Two-mode Dicke model of 4 qubits with a diamagnetic term

N = 4 qubits with Pauli matrices X, Y, Z couple to two untruncated modes through q = a + a†, q′ = b + b† and y = ΣXᵢ/√N. In units of a's quantum,
H = a†a + 4b†b + 0.5ΣZᵢ + 0.25q² + 0.6qy + 0.2q′y.
Enclose the ground energy E over all spin sectors, and ⟨q²⟩.

Bounds and percentage ranges are rounded outwards (lower ends down, upper ends up), and product states' energies are rounded up. Gaps and percentage errors come from the printed numbers.

With |A|² = A†A, a†a = |a − a†|²/4 + q²/4 − 1/2, so the commuting coordinates x = (q, q′, y) have the potential xᵀKx/4, with K = [2, 0, 1.2; 0, 4, 0.4; 1.2, 0.4, 0]. The qubits' splitting is Δ = 1. If their total spin were an oscillator (Holstein–Primakoff), the squared frequencies would be the eigenvalues of diag(1, 4, 1)(K + diag(0, 0, 1)), so z³ − 19z² + 47.92z − 7.68 = 0 and z ≈ 0.172, 2.79, 16.0. The unrounded roots estimate E as (Σ√z − 6)/2 − 2 ≈ −1.9556. A product state with ⟨X⟩ = 0, and each mode in its best Gaussian state, gives E ≤ −1.7928. Ritz's method on 16605 permutation-symmetric states about it gives E ≤ −1.9339, a gain of C ≈ 0.141.

From below, subtract |A|²/4 for one operator A on each mode and each qubit, as if the ground state were a Gaussian in x.
For a: A = (a − a†) + 1.315q − 0.008q′ + 0.561y. Its commutator leaves (1.315 − 1)/2 = 0.1575.
For b: A = 2(b − b†) − 0.015q + 1.998q′ + 0.167y. Its commutator leaves (3.996 − 4)/2 = −0.002.
For a qubit: A = −icY + 1.069(X − y/√4) + (0.52q + 0.078q′ + 0.894y)/√4. Its own X has the weight 1.069 + (0.894 − 1.069)/4 = 1.02525, so c = 1/1.02525 ≈ 0.97537 makes the commutator supply 0.5Z. In the sum over the group, Σ(X − y/√N)² = N − y² and its cross terms cancel, so the group costs 4(c² + 1.069²)/4 ≤ 2.0942.
Let W's rows be the linear forms in x that end each A. What is left of K is
K + diag(0, 0, 1.069²) − WᵀW = [0.00015, −0.00007, −0.00009; −0.00007, 0.001848, 0.00109; −0.00009, 0.00109, 0.000915].
That is positive semidefinite, with the nonzero pivots 1.5e-4, 0.0018, 2.6e-4, so E ≥ 0.1575 − 0.002 − 2.0942 = −1.9387.

With more digits, and with parts of W left out:
restriction | lower bound | gap/C | time
no x in the modes' A (adiabatic) | −4.501 | 18 | 10 ms
W diagonal | −2.705 | 5.5 | 10 ms
no q or q′ in the qubits' A | −2.017 | 0.59 | 10 ms
no y in the modes' A | −2.130 | 1.4 | 10 ms
no restriction | −1.9379 | 0.028 | 9 ms
The oscillator estimate is too low by 12% to 16% of C.

Re-optimized squares give H + 0.05q² ≥ −1.8897 and H − 0.05q² ≥ −1.9918. Subtracting E ≤ −1.9339 and dividing shows 0.884 ≤ ⟨q²⟩ ≤ 1.158 in the ground state, where a's vacuum has 1.

With one thing changed, and C taken afresh in each row:
change | product state's ⟨X⟩ | its energy | oscillator estimate | E | gap/C
mode–qubit couplings × 0.25 | 0 | −1.7928932 | −1.8000899 | [−1.8000705, −1.8000658] | 6.6e-4
× 0.5 | 0 | −1.792893 | −1.823104 | [−1.822729, −1.822640] | 0.0030
× 0.75 | 0 | −1.79289 | −1.86774 | [−1.86503, −1.86435] | 0.0095
× 1.5 | 0.811 | −2.087 | unstable | [−2.335, −2.263] | 0.41
× 2 | 0.944 | −3.161 | unstable | [−3.342, −3.205] | 3.1
each N × 4 | 0 | −7.7928 | −7.9556 | [−7.9499, −7.9477] | 0.014
each N × 20 | 0 | −39.79289 | −39.95558 | [−39.95432, −39.95370] | 0.0039